H at 1 bohr from a hard wall, in a magnetic field of 6: finding a lower bound with a short, complete proof

An electron moves at distance r from a nucleus of charge 1 fixed at the origin. A magnetic field of strength 6 is parallel to z. In the symmetric gauge, and with spin left out, it adds 6²/8 times the squared distance from the axis. A hard wall confines it to z ≥ −1. E is the lowest level with angular momentum 0 about the z axis. In atomic units
  H = −∇²/2 + V, with V = 9(r² − z²)/2 − 1/r.
A large variational calculation gives a computed E, which guides the searches but is not used in the proofs. The task is to prove a lower bound without a basis set, and to find an upper bound.

The configurations are |z| ≤ r with z ≥ −1. The lowest state is unique and has no nodes, so it is a function of r and z. With Δ = ∇²,
  |∇r|² = 1, |∇z|² = 1, ∇r·∇z = z/r, Δr = 2/r, Δz = 0.

The local energy of φ = exp(−S) is
  W = Hφ/φ = V + ΔS/2 − |∇S|²/2.
For any state ψ of this form, integration by parts gives ⟨ψ|H − W|ψ⟩ = ∫|∇ψ − ψ∇φ/φ|²/2 ≥ 0, so E ≥ inf W (Barta's inequality). Here S must be finite inside the region. It may have cusps, but no kink across a surface, which would add a delta function to W. To be checked by hand, the proof must be short, so allow at most 35 terms in the numerator of W minus a constant, as one fraction in r and z. Limits are for ε → 0⁺. Proved bounds are rounded outwards.

A beam search adds simple terms to S one at a time, within that limit, with constants sized from the variational calculation. At each step it keeps up to three forms of S, judged by their gap to the computed E and the length of the numerator, and in all it tries about 60. The steps below retrace the start of the winning form, and show in hindsight that all but the last fall short of the final bound. Each new term is compared with others that are picked afterwards, from those that do clearly worse, or from the best few of those that are too long for the search.

Start with S = αr + βz + γ ln(1 + z), for which
  W = (α − 1)/r + 9(r² − z²)/2 − α²/2 − γ/(2(1 + z)²) − (β + γ/(1 + z))²/2 − αz(β + γ/(1 + z))/r.
A search over simple configurations finds one that bounds inf W from above.
  At r = 1/ε, z = 1/ε (far away, along +z), W tends to W₁ = −α²/2 − αβ − β²/2.
So inf W ≤ W₁ = −(α + β)²/2. Whatever the coefficients, that is at most 0.

Some candidates for a term δf, with all the coefficients optimized (computed):
  f | terms in the numerator | best δ | inf W
  z²/r | 22 | −0.33 | −0.25
  r(r² − z²)/(0.3 + r) | 41 | 1.3 | 1.38
  r² − z² | 16 | 1.1 | 1.38
  ln(1.5 + z) | 18 | 5.2 | 0.00
  z²/(1 + r)² | 52 | −1.2 | −0.31
  ln(0.3 + z²) | 24 | −0.22 | −0.36
The winning form has f = r² − z², for which Δf = 4, so that S = αr + βz + γ ln(1 + z) + δ(r² − z²).
The winning form has one more term, ln(4 + z), which raises inf W to about 1.49 (computed). But no short proof is found beyond this step, so stop here.
This step's optimum has α ≈ 1.00, β ≈ 0.350, γ ≈ −0.721 and δ ≈ 1.14. To leave room to round the coefficients, aim for E ≥ 1.34. No short proof of that is found, so settle for E ≥ 1.2. The best bound proved along the way is E ≥ 1.34, with S = r + z/3 − 2 ln(1 + z)/3 + 17(r² − z²)/15, but its proof is not short enough to check by hand.

Round the coefficients to fractions one at a time, optimizing the rest again. Repeat with larger denominators, and keep the shortest proof found. With S = r + z/3 − 2 ln(1 + z)/3 + 7(r² − z²)/6,
  ∂S/∂r = 1 + 7r/3
  ∂S/∂z = 1/3 − 7z/3 − 2/(3(1 + z)) = −(1 + 6z + 7z²)/(3(1 + z))
  ΔS = 2/r + 14/3 + 2/(3(1 + z)²)
Multiply W − 1.2 by D = 90r(1 + z)², which is positive, one part at a time:
  D(V − 1.2) = −90 − 108r − 180z − 216rz − 90z² + 405r³ − 513rz² + 810r³z − 810rz³ + 405r³z² − 405rz⁴
  DΔS/2 = 90 + 240r + 180z + 420rz + 90z² + 210rz²
  D|∇S|²/2 = 5r(1 + z)²(3 + 7r)² − 10z(1 + 6z + 7z²)(1 + z)(3 + 7r) + 5r(1 + 6z + 7z²)²
    = 50r − 30z + 210r² + 80rz − 210z² + 245r³ + 420r²z − 195rz² − 390z³ + 490r³z + 210r²z² − 490rz³ − 210z⁴ + 245r³z² − 245rz⁴
  N = D(W − 1.2) = 82r + 30z − 210r² + 124rz + 210z² + 160r³ − 420r²z − 108rz² + 390z³ + 320r³z − 210r²z² − 320rz³ + 210z⁴ + 160r³z² − 160rz⁴
First put r = v + z, with z ≥ 0 and v ≥ 0. Then
  N = 82v + 112z − 210v² − 296vz + 124z² + 160v³ + 60v²z − 468vz² + 22z³ + 320v³z + 750v²z² + 220vz³ + 160v³z² + 480v²z³ + 320vz⁴
Rounding each coefficient down gives N ≥ 2Q, where
  Q = 41v + 55z − 105v² − 150vz + 60z² + 80v³ + 30v²z − 235vz² + 11z³ + 160v³z + 375v²z² + 110vz³ + 80v³z² + 240v²z³ + 160vz⁴
    = 5z(1 − 2v)²(19 + 16v + 24z)/2 + 35v(2 − 3v)²/4 + 6v + 15z/2 + 5v³/4 + 5vz² + 11z³ + 135v²z² + 110vz³ + 80v³z² + 240v²z³ + 160vz⁴
For the remaining configurations put r = 1 − v + w and z = v − 1, with 0 ≤ v ≤ 1 and w ≥ 0. Then
  N = 10 − 50v + 10w + 122v² + 20vw − 82v³ − 48v²w − 220v³w + 270v²w² + 320v⁴w − 480v³w² + 160v²w³
    = 22v²(1 − 2w)²(1 − v²) + 35v²w(3w − 2v)²/2 + 2vw(4 − 5v²)² + 2v²(1 − v)(4v + 47w²) + 2w(1 + 5v + 28v²)(1 − v)³ + 2(1 − v)²(4w + 5v³ + 44v²w²) + 10(1 − v)⁵ + 4v⁴w + 5v²w³/2 + 6v⁵w
In the final forms, every term is a product of squares and of factors that are nonnegative in the allowed ranges, so W ≥ 1.2 everywhere, and E ≥ 1.2.

For an upper bound, try ψ = P exp(−S), with S = α(r + z) and P equal to (1 + z) times a polynomial. With the parameters optimized (computed), a constant polynomial gives 2.901. Add up to three more terms, one at a time, for as long as each closes at least 5% of the gap to the computed E and leaves the working short.
For the first of them, 11 candidates are tried. The best, and a few of those that do clearly worse, would give:
  (r − z)²: 2.493
  r − z: 2.330
  r²: 2.509
  r² − z²: 2.499
Keep r − z.
The other 10 are tried for the next term, and are listed in the same way:
  r²: 2.321
  z²: 2.170
  r²z: 2.282
  r³: 2.329
Keep z².
The other nine are tried for the next term, and are listed in the same way:
  r²z: 2.131
  rz²: 2.123
  (r − z)²: 2.153
  r³: 2.163
Keep rz².

Take S = 5(r + z)/3 and P = (1 + z)(7 − 3r + 3z + 8z² − 3rz²). By the variational principle E ≤ ⟨WP² + |∇P|²/2⟩/⟨P²⟩, where ⟨X⟩ is the mean of X with weight exp(−2S). Here
  W = V + ΔS/2 − |∇S|²/2 = 2/(3r) − 25/9 − 25z/(9r) + 9r²/2 − 9z²/2
  P² = 49 − 42r + 140z + 9r² − 102rz + 254z² + 18r²z − 168rz² + 332z³ + 27r²z² − 216rz³ + 281z⁴ + 36r²z³ − 174rz⁴ + 176z⁵ + 27r²z⁴ − 114rz⁵ + 64z⁶ + 18r²z⁵ − 48rz⁶ + 9r²z⁶
  |∇P|²/2 = 109/2 − 30z/r − 30r − 96z²/r + 238z + 9r²/2 − 126rz − 168z³/r + 1045z²/2 + 18r²z − 294rz² − 168z⁴/r + 600z³ + 45r²z² − 342rz³ − 138z⁵/r + 711z⁴/2 + 54r²z³ − 216rz⁴ − 72z⁶/r + 54z⁵ + 81r²z⁴/2 + 63z⁶/2
Put r = v + w and z = v − w. The volume element is proportional to v + w, with w from 0 to 1 + v and v from 0 to ∞. Every integrand is then a polynomial times an exponential, and ∫vⁿ exp(−kv) = n!/kⁿ⁺¹.
With the exact means, ⟨P²⟩ ≈ 9.2789 and ⟨WP² + |∇P|²/2⟩ ≈ 19.784, which proves E ≤ 2.133.

Together, 1.2 ≤ E ≤ 2.133, a window of 0.933.